Temple and Schur bounds for Cu₅ as a four-armed star

All 5 sites are Cu²⁺ (s = 1/2). H = Σ J Sᵢ·Sⱼ over 4 bonds (model values, cm⁻¹):
J = 120 on 1–4
J = 100 on 1–2, 1–3, 1–5
Bound E(S), the lowest energy of total spin S, and find the ground state's spin.

Bounds are rounded outwards (lower ones down, upper ones up), and the squared elements w and the terms of Schur's sum are rounded up. Errors and differences come from the printed numbers.

With S(…) summing spins, H is H₀ = 100 S₁·S(2,3,4,5) plus V = 20 S₁·S₄. If S(2,5), S(2,4,5) and S(2,3,4,5) have spins a, b and c, H₀ has Kambe's levels ε = −50 c(c+1) + 50 S(S+1) − 37.5. Also 20 S₁·S₄ ≥ −20×(1/2)×(1/2 + 1) = −15.

By Weyl, a sector's nth level is at least its nth ε − 15; ρ is this bound for n = 2. Its first Kambe state has ⟨H⟩ = η ≥ E, where each bond of V adds J × projection factors × the dot product of the groups it joins. V's squared elements w to other states follow from 6j symbols, and only nonzero ones are listed. Temple gives E ≥ η − Σw/(ρ − η) if η < ρ. The Schur complement gives E ≥ L if L < ρ and Σ w/(ε − 15 − L) ≤ η − L.

S = 3/2, 4 multiplets: (a, b, c) = (1, 3/2, 2) at ε = −150, (0, 1/2, 1) at 50, (1, 1/2, 1) at 50, (1, 3/2, 1) at 50.
  η = −150 + 20×(1/4)×(−3/2) = −157.5, and ρ = 35.
  To (1, 1/2, 1) at 50: w = 20²×5/24 < 83.34
  To (1, 3/2, 1) at 50: w = 20²×5/192 < 10.42
  Temple: E ≥ −157.5 − 93.76/192.5 ≥ −157.988.
  Schur: L = −157.986 works, as 83.34/192.986 + 10.42/192.986 ≤ 0.4319 + 0.054 = 0.4859 ≤ 0.486.

S = 1/2, 5 multiplets: (a, b, c) = (0, 1/2, 1) at ε = −100, (1, 1/2, 1) at −100, (1, 3/2, 1) at −100, (0, 1/2, 0) at 0, …
  η = −100 + 20×(1/2)×(−1) = −110. The lowest ε is degenerate, so Weyl's E ≥ −115 stands.

Diagonalization certifies −157.9564 ≤ E(3/2) ≤ −157.9563. Errors from that upper end, relative to η − E ≈ −157.5 + 157.9563 = 0.4563, with Schur and Ritz keeping the lowest Kambe states exactly:
  Weyl: ≥ −165 (1544%)
  Temple: ≥ −157.988 (6.9%)
  1 state: ≥ −157.986 (6.5%), ≤ −157.5 (100%)
Second-order perturbation theory, −157.5 − 83.34/200 − 10.42/200 ≈ −157.969, is too low by 2.8% of η − E.

For other spins Weyl gives E(5/2) ≥ 85 from (1, 3/2, 2). So S = 3/2 is lowest, by between −115 + 157.9563 = 42.9563 and −110 + 157.9564 = 47.9564 cm⁻¹.